Is there a gap in a chain of 3 species with biased exchange?

Each site of an infinite chain has the states |0⟩, |1⟩, |2⟩, and H = Σhᵢ, where hᵢ acts on 2 consecutive sites as P₁ + P₂ + P₃ + (1/2)P₄, with orthogonal projectors on
P₁: |01⟩ − 3|10⟩
P₂: |02⟩ − 2|20⟩
P₃: |12⟩ − 2|21⟩
P₄: the span of |11⟩, |22⟩
Bound Δ, the infimum of the positive spectrum over all finite defects and domain walls between zero-energy states.

All bounds are rounded outwards (lower ones down, upper ones up). The percentage width comes from the printed bounds, as does the percentage after “at least”, which is rounded down.

The moves conserve the counts N(1) and N(2). Up to period 3, the repeating pattern on which no term acts is 0.

Upper bounds. H maps a finite defect in such patterns only to other shapes and positions of it, and any positive level among these is at least Δ (z is the Bloch phase per step, tried at ±1). A search of hundreds of defects for low levels gave these examples:
- …000 1 000… only hops, in steps of 1. On it 10H = 10 − 3z − 3z⁻¹. At z = 1 this is 2/5.
- …000 2 000… only hops, in steps of 1. On it 5H = 5 − 2z − 2z⁻¹. At z = 1 this is 1/5.

On 3 sites, h₁+h₂ splits the strings on which it acts into connected classes:
001 010 100: [[1,−3,0], [−3,10,−3], [0,−3,9]]/10, eigenvalues 0, 7/10, 13/10
002 020 200: [[1,−2,0], [−2,5,−2], [0,−2,4]]/5, eigenvalues 0, 3/5, 7/5
011 101 110: [[6,−3,0], [−3,10,−3], [0,−3,14]]/10, characteristic polynomial (x − 1)(50x² − 100x + 33), eigenvalues (10 − √34)/10, 1, (10 + √34)/10
012 021 102 120 201 210: [[3,−4,−3,0,0,0], [−4,10,0,0,−4,0], [−3,0,11,−4,0,0], [0,0,−4,10,0,−4], [0,−4,0,0,9,−3], [0,0,0,−4,−3,17]]/10, eigenvalues 0, 3/5 (×2), 7/5 (×2), 2
022 202 220 (and 2 more with this spectrum): [[7,−4,0], [−4,10,−4], [0,−4,13]]/10, characteristic polynomial (x − 1)(100x² − 200x + 59), eigenvalues (10 − √41)/10, 1, (10 + √41)/10
111 (and 1 more with this spectrum): 1

A short certificate, checked exactly, is M = {h₁,h₂} + ΣᵢΣ_P aᵢ(P) g(P) Pᵢ ≥ 0, where h = Σg(P) P:
projector | g | a₁, a₂ | g − Σa
P₁ | 1 | 0.6, 0.28 | 0.12
P₂ | 1 | 0.5, 0.38 | 0.12
P₃ | 1 | 0.44, 0.44 | 0.12
P₄ | 1/2 | 0.19, 0.19 | 0.12
The anticommutators have total weight 1 at distance 1, as in H², and farther terms commute and have products ≥ 0. So the translates of M add up to at most H² − 0.12H, and Δ ≥ 0.12.

Lower bounds. Let εₘ be the least nonzero level of m consecutive terms with open ends. Terms more than 1 apart commute, so their products are ≥ 0, and ‖h‖ ≤ 1. Squaring the block and adding its translates, as Knabe did, then gives Δ ≥ (mεₘ − 1)/(m − 1). Gosset and Mozgunov's weights j(m + 1 − j) on the terms give (28/27)(ε₆ − 3/28) at m = 6. More flexibly, a semidefinite program makes Σᵢⱼhᵢhⱼ/(m − |i − j|) − γΣhᵢ/m + Y⊗1 − 1⊗Y ≥ 0 on the block, where Y acts on the excited states of m − 1 terms, within each class of strings that they connect. Over all translates Y cancels and only distant products are missing, so H² ≥ γH and Δ ≥ γ.
m | largest matrix | εₘ ≥ | in the class of | Knabe | Gosset–Mozgunov | unknowns in Y | γ | seconds
2 | 6 | 0.3596 | 022 | none | none | 5 | 0.199999 | 0.03
3 | 12 | 0.3014 | 0022 | none | 0.00194 | – | not run | <0.01
4 | 30 | 0.2711 | 00022 | 0.0281 | 0.0846 | – | not run | 0.02
5 | 90 | 0.2532 | 000022 | 0.0665 | 0.120 | – | not run | 0.04
6 | 210 | 0.2415 | 0000022 | 0.0898 | 0.139 | – | not run | 0.1

What mattered at m = 2. Each version of that inequality is limited by a worst block state (uncertified), whose products at distance 0, 1, … add up to about the best γ, in units of its energy.
version | % of its energy in the leading parts of h | products by distance | γ
Y = 0 | P₄: 75, P₃: 17, P₂: 8 | 0.624, −0.503 | 0.121
full | P₂: 100 | 1.000, −0.800 | 0.199999

So 0.199999 ≤ Δ ≤ 1/5, a width of under 0.001% of the upper bound. The level ε₆ exceeds Δ by at least 20%.